The scattering parameter of the Gaussian potential in four dimensions, ℓ = 0, bounded by its Born series

In the continuum in four dimensions, H = −∇² + g v(r) (ħ = 1, mass ½), with v(r) = e^(−r²). At zero energy and ℓ = 0 the radial function R approaches 1 − a/r². How tightly do N Born terms confine a at g = −5.3 and g = 10, and what changes with ℓ = 1?

Bounds are rounded outwards (lower ones down, upper ones up), as is the limit on the eigenvalues x, but coefficients in formulas go to the nearest. Percentages, except shares of μ, come from the printed numbers.

In the Born series a = m₀g − m₁g² + m₂g³ − …, each order inserts v and the zero-energy Green function 1/(2 max(r, s)²) once more. Piecewise Taylor polynomials enclose these nested integrals in 0.3 s:

m₀ = ∫ r³ v dr/2 = 1/4 = 0.25
m₁ ≈ 0.03125000, m₂ ≈ 0.004495032, m₃ ≈ 0.0006636681, m₄ ≈ 0.00009857546, m₅ ≈ 0.00001466320, m₆ ≈ 2.181988×10⁻⁶

These are moments of a positive measure μ on the eigenvalues x of the Birman–Schwinger kernel K = √v (−∇²)⁻¹ √v, and a = ∫ g dμ/(1 + gx). Here Tr K = 1/4 = 0.25 and Tr K² ≈ 0.024143, which exceeds each x², so 0 < x < 1/6.4. For g > −6.4, Jensen's inequality for dμ shows that 0.250000g/(1 + 0.125000g) is below a for repulsion and above it for attraction. For x dμ it gives a ≤ 0.250000g − 0.0312500g²/(1 + 0.143841g). For (1 − 6.4x)dμ, whose mean is (m₁ − 6.4m₂)/(m₀ − 6.4m₁) ≈ 0.0496359, it gives a ≥ 0.0732783g/(1 + 0.0496359g) + 0.176722g/(1 + 5g/32). With m₀m₂ − m₁² ≈ 0.00014720, m₀m₃ − m₁m₂ ≈ 0.000025447 and m₁m₃ − m₂² ≈ 5.3431×10⁻⁷, the two-point Gauss rule sharpens the first formula to (0.250000g + 0.0119702g²)/(1 + 0.172881g + 0.00362995g²). Decimals are shown rounded, while these formulas, the Born sums and the bounds use unrounded ones. The tables use such rules for N moments, fixing nodes at the ends of the range as needed (Radau, Lobatto), and gaps are relative to a as found by direct integration.

At g = −5.3 the sector has no bound state, since 5.3 < 6.4:
N | Born sum | lower | upper | gap
1 | −1.325 | −7.71 | −1.32 | 120%
2 | −2.203 | −6.44 | −3.92 | 47%
3 | −2.872 | −5.98 | −5.01 | 18%
4 | −3.396 | −5.72 | −5.324 | 7.4%
5 | −3.808 | −5.420 | −5.3448 | 1.4%
6 | −4.133 | −5.3530 | −5.346361 | 0.12%
7 | −4.389 | −5.34664 | −5.3464095 | 0.0043%
Direct integration (uncertified) gives −5.3464115, so the four-term sum misses by 36% and the Gauss rule by 0.42%.

At g = 10 the series diverges, its radius being below m₀/m₁ ≈ 8.000:
N | Born sum | lower | upper | gap
1 | 2.500 | 0.97 | 2.50 | 128%
2 | −0.6250 | 1.111 | 1.281 | 14%
3 | 3.870 | 1.179 | 1.219 | 3.3%
4 | −2.767 | 1.1957 | 1.2048 | 0.76%
5 | 7.091 | 1.19641 | 1.19728 | 0.073%
6 | −7.572 | 1.1971198 | 1.197209 | 0.0075%
7 | 14.25 | 1.1971228 | 1.19712717 | 0.00037%
Direct integration (uncertified) gives 1.19712673, so the upper bound has 84% of the slack at N = 4.

With ℓ = 1, R approaches r − a/r³:
m₀ = ∫ r⁵ v dr/4 = 1/4 = 0.25
m₁ ≈ 0.007812500, m₂ ≈ 0.0003566505, m₃ ≈ 0.00001796835
Now Tr K = 1/8 = 0.125 and Tr K² ≈ 0.0035533, so 0 < x < 1/16.7. For g > −16.7, 0.161391g/(1 + 0.0155310g) + 0.0886093g/(1 + 10g/167) ≤ a ≤ 0.250000g − 0.00781250g²/(1 + 0.0456513g). At g = −5.3 that is −1.6201 ≤ a ≤ −1.6144, around the integrated −1.61716, a gap of 0.35% instead of 18%. The Gauss rule (0.250000g + 0.00734844g²)/(1 + 0.0606438g + 0.000468516g²) gives a ≤ −1.61703. Numerically, the largest x is 1/18.83 instead of 1/6.719, and its share of μ 46% instead of 80%.